Temple and Lehmann bounds for a sum of two powers in two dimensions, |m| = 1

In the continuum in two dimensions, H = −∇² + V(r) (ħ = 1, mass ½), with V(r) = r − 15/r^(3/2). Bound the lowest level E with |m| = 1, using N-term polynomials in r times r^(3/2) e^(−50r) or in r² times r^(3/2) e^(−350r²) as reduced radial functions. Errors are relative to the kinetic energy.

Bounds are rounded outwards (lower ones down, upper ones up), and Temple's parameter ρ is rounded down. Errors and the gap come from the printed numbers.

Temple's bound, E ≥ ⟨H⟩ − σ²/(ρ − ⟨H⟩) with σ² = ⟨H²⟩ − ⟨H⟩², follows from (H − E)(H − ρ) ≥ 0. It needs a ρ above ⟨H⟩ and no higher than the rest of this sector's spectrum. Interval arithmetic shows V + 0.75/r² ≥ −218.1 − 121.8816/sinh²(23r) − 5663.5269 sech²(23r). That Pöschl–Teller potential, a constant plus α²s(s − 1)/sinh²(αr) − α²b(b + 1) sech²(αr) with α = 23, s = 0.64 and b = 2.81, adds −α²(b − s − 2n)² to that constant for n nodes. It therefore has its second level at −218.1 − (23·0.17)² ≈ −233.4, so take ρ = −234. For reference, node counting gives −901.11 < E < −901.10, with a kinetic energy near 2700. The tables give the N-term Ritz upper bound, that state's variance and Temple bound, and Lehmann's lower bound. Brackets give errors from the middle of the node count's interval.

For u = r^(3/2) e^(−50r), Hu/u = −15/r^(3/2) + 150/r − 2500 + r. ⟨1/r^(3/2)⟩ = 125√π ≈ 221.5567, ⟨1/r⟩ = 100/3 ≈ 33.33333 and ⟨r⟩ = 1/25 = 0.04, so ⟨H⟩ ≈ −823.311. The square is 225/r³ − 4500/r^(5/2) + 22500/r² + 75000/r^(3/2) − 750000/r − 30/√r + 6250300 − 5000r + r², so ⟨H²⟩ ≈ 37500000.0 − 66467019.4 + 37500000.0 + 16616754.9 − 25000000.0 − 166.2 + 6250300.0 − 200.0 + 0.002 ≈ 6399669 and σ² ≈ 5721800. Temple subtracts 5721800/589.31 ≈ 9709.
With u normalized and ru added, the matrices of 1, H and H² are S ≈ [[1, 0.04], [0.04, 0.002]], H ≈ [[−823.311, −33.0818], [−33.0818, −0.907812]] and G ≈ [[6399670, 125746], [125746, 5437.78]]. From the unrounded entries, Ritz's equation is λ² − 230.270λ − 867480 ≈ 0. Lehmann's bound, the best Temple bound in the span, is the root below ρ of det(G − ρH − λ(H − ρS)), here λ² − 694.193λ − 6.09769×10⁷ ≈ 0.
N | Ritz | its σ² | its Temple bound | Lehmann
1 | −823.31 (2.9%) | 5722000 | −10533 (357%) | −10533 (357%)
2 | −823.34 (2.9%) | 5670000 | −10445 (353%) | −7470 (243%)
3 | −874.9 (0.97%) | 5576000 | −9576 (321%) | −4032 (116%)
4 | −882.4 (0.69%) | 5669000 | −9626 (323%) | −3922 (112%)
6 | −893.065 (0.30%) | 5271800 | −8892 (296%) | −3134 (83%)
8 | −896.88 (0.16%) | 4796000 | −8132 (268%) | −2860 (73%)
At N = 8 (60 ms), the Ritz state's innermost 1% of probability carries 99% of σ², and its outermost 1% carries under 1%. The node count's ρ = −89 would take Lehmann's bound to −1162 (9.7%).

For u = r^(3/2) e^(−350r²), Hu/u = −15/r^(3/2) + 2800 + r − 490000r². ⟨1/r^(3/2)⟩ ≈ 123.35155, ⟨r⟩ = 3√7 √π/280 ≈ 0.050244344 and ⟨r²⟩ = 1/350 ≈ 0.0028571429, so ⟨H⟩ ≈ −450.223. The square is 225/r³ − 84000/r^(3/2) − 30/√r + 7840000 + 14700000√r + 5600r − 2743999999r² − 980000r³ + 240100000000r⁴, so ⟨H²⟩ ≈ 7385919 − 10361530 − 142 + 7840000 + 3237978 + 281 − 7840000 − 176 + 2940000 ≈ 3202330 and σ² ≈ 2999600. Temple subtracts 2999600/216.22 ≈ 13873.
Adding r²u gives S ≈ [[1, 0.00285714], [0.00285714, 0.0000122449]], H ≈ [[−450.223, −1.30388], [−1.30388, 0.000809278]] and G ≈ [[3202330, 2731.4], [2731.4, 17.5458]]. From the unrounded entries, Ritz's equation is λ² − 673.036λ − 505792 ≈ 0. Lehmann's is λ² + 8870.57λ − 4.09286×10⁷ ≈ 0.
N | Ritz | its σ² | its Temple bound | Lehmann
1 | −450.22 (17%) | 2999600 | −14324 (497%) | −14324 (497%)
2 | −450.27 (17%) | 2964700 | −14159 (491%) | −12220 (419%)
3 | −614.67 (11%) | 3458000 | −9699 (326%) | −6580 (210%)
4 | −622.92 (10%) | 3897000 | −10643 (361%) | −6030 (190%)
6 | −686.57 (7.9%) | 4835000 | −11371 (388%) | −4857 (147%)
8 | −723.12 (6.6%) | 5647500 | −12270 (421%) | −4364 (128%)
At N = 8 (80 ms), the Ritz state's innermost 1% of probability carries 86% of σ², and its outermost 1% carries 1%.

With ρ = −234, the tables give at best −2860 ≤ E ≤ −896.88, a gap of 73%.